A two-dimensional donor near a hard hyperbolic hollow

Let r₁ and r₂ be the distances from z = −1 and z = 1 on the axis. An electron is kept to r₁ − r₂ > 0.5, with ψ = 0 on the boundary and H = −½∇² − 1/r₂, in effective atomic units. Enclose E, the lowest level that is odd in y, in the continuum (y, z) plane.

Bounds are rounded outwards (lower ones down, upper ones up), as are the least and greatest ratios before they are added. Gaps come from the printed numbers.

Removing the wall gives E ≥ −2/9.

With ξ, η = (r₁ ± r₂)/2 and ψ = y f(ξ)g(η), 2r₁r₂(H − ε)ψ/ψ = α(ξ) + β(η), where
  αf = (1 − ξ²)f″ − 3ξf′ − (2εξ² + 2ξ)f,
  βg = (η² − 1)g″ + 3ηg′ + (2εη² − 2η)g.
For positive f and g that vanish at the wall, min α + min β ≥ 0 proves E ≥ ε, and max α + max β ≤ 0 proves E ≤ ε, since (H − ε)ψ/ψ then has one sign (Barta). Write ε = −p²/2. Put t = (ξ − 1)/(ξ + 1) in f and η = 1 − 0.75t in g, with derivatives in t from now on. The form f = e^(−pξ)(ξ + 1)^σ u(t), with σ = 1/p − 1.5, keeps α bounded. When a quotient's numerator and denominator are expanded in t^j(1 − t)^(n − j), it is a weighted mean of the ratios of their coefficients.

At p = 0.403:
  324818αu = −(324818t − 649636t² + 324818t³)u″ − (487227 − 535696.616t − 475137t²)u′ − (682337.171438 + 472227t)u,
  u = 7 + 4t,
  α = (−6725268.200066 − 3892151.221752t + 11640t²)/[324818(7 + 4t)],
  with ratios −6725268.200066/2273726 ≈ −2.958, −17342687.621884/5846724 ≈ −2.966, −10605779.421818/3572998 ≈ −2.968.
  24βg = −(64t − 24t²)g″ − (96 − 72t)g′ − (51.897816 − 41.846724t + 2.1925215t²)g, and a finite β needs g″(1) = −(3/5)g′(1),
  g = (1 − t)(27 − 8t + t²) = 27 − 35t + 9t² − t³,
  β = (1958.758968 − 494.955924t − 85.8696885t² + 59.386896t³ − 2.1925215t⁴)/[24(27 − 8t + t²)],
  with ratios 1958.758968/648 ≈ 3.023, 7340.079948/2400 ≈ 3.058, 10181.8163475/3336 ≈ 3.052, 6237.815619/2064 ≈ 3.022, 1435.12773/480 ≈ 2.990.
Since −2.97 + 2.98 > 0, E ≥ −0.08121.

At p = 0.398:
  39601αu = −(39601t − 79202t² + 39601t³)u″ − (59401.5 − 62049.792t − 60396.5t²)u′ − (85793.199196 + 60651.5t)u,
  u = 5 + 3t,
  α = (−607170.49598 − 374487.721588t − 765t²)/[39601(5 + 3t)],
  with ratios −607170.49598/198005 ≈ −3.0664, −1588828.713548/514813 ≈ −3.0862, −982423.217568/316808 ≈ −3.1010.
  3βg = −(8t − 3t²)g″ − (12 − 9t)g′ − (6.475212 − 5.212818t + 0.26730675t²)g,
  g = (1 − t)(27 − 8t + t²) = 27 − 35t + 9t² − t³,
  β = (245.169276 − 62.452218t − 10.39503825t² + 7.351272t³ − 0.26730675t⁴)/[3(27 − 8t + t²)],
  with ratios 245.169276/81 ≈ 3.0268, 918.224886/300 ≈ 3.0607, 1273.26396375/417 ≈ 3.0534, 779.8816455/258 ≈ 3.0228, 179.405985/60 ≈ 2.9901.
Since −3.066 + 3.061 < 0, E ≤ −0.07920.

Polynomials fitted to flatten α and β do better, and are checked exactly. Numerical solutions guide the fits and each ε. The ranges are taken at ε ≈ E, and gaps are relative to the free level's binding 2/9.
degree | range of α | range of β | lower | upper | relative gap | seconds
2 | 6.6e-15 | 0.73 | −0.086 | −0.072 | 0.063 | 0.1
3 | 6.5e-15 | 0.043 | −0.08051 | −0.07979 | 0.0032 | 0.1
4 | 6.5e-15 | 0.0013 | −0.080012 | −0.079989 | 1.0e-4 | 0.1
6 | 6.7e-15 | 4.3e-7 | −0.0800000036 | −0.0799999964 | 3.2e-8 | 0.2
α and β approach the separation constants −3.040 and 3.040 (uncertified).

Scaling the wall and both foci together:
nucleus's z | lower | upper
0.7 | −0.07227 | −0.07226
0.9 | −0.07719 | −0.07718
1 | −0.08001 | −0.07999
1.4 | −0.09412 | −0.09411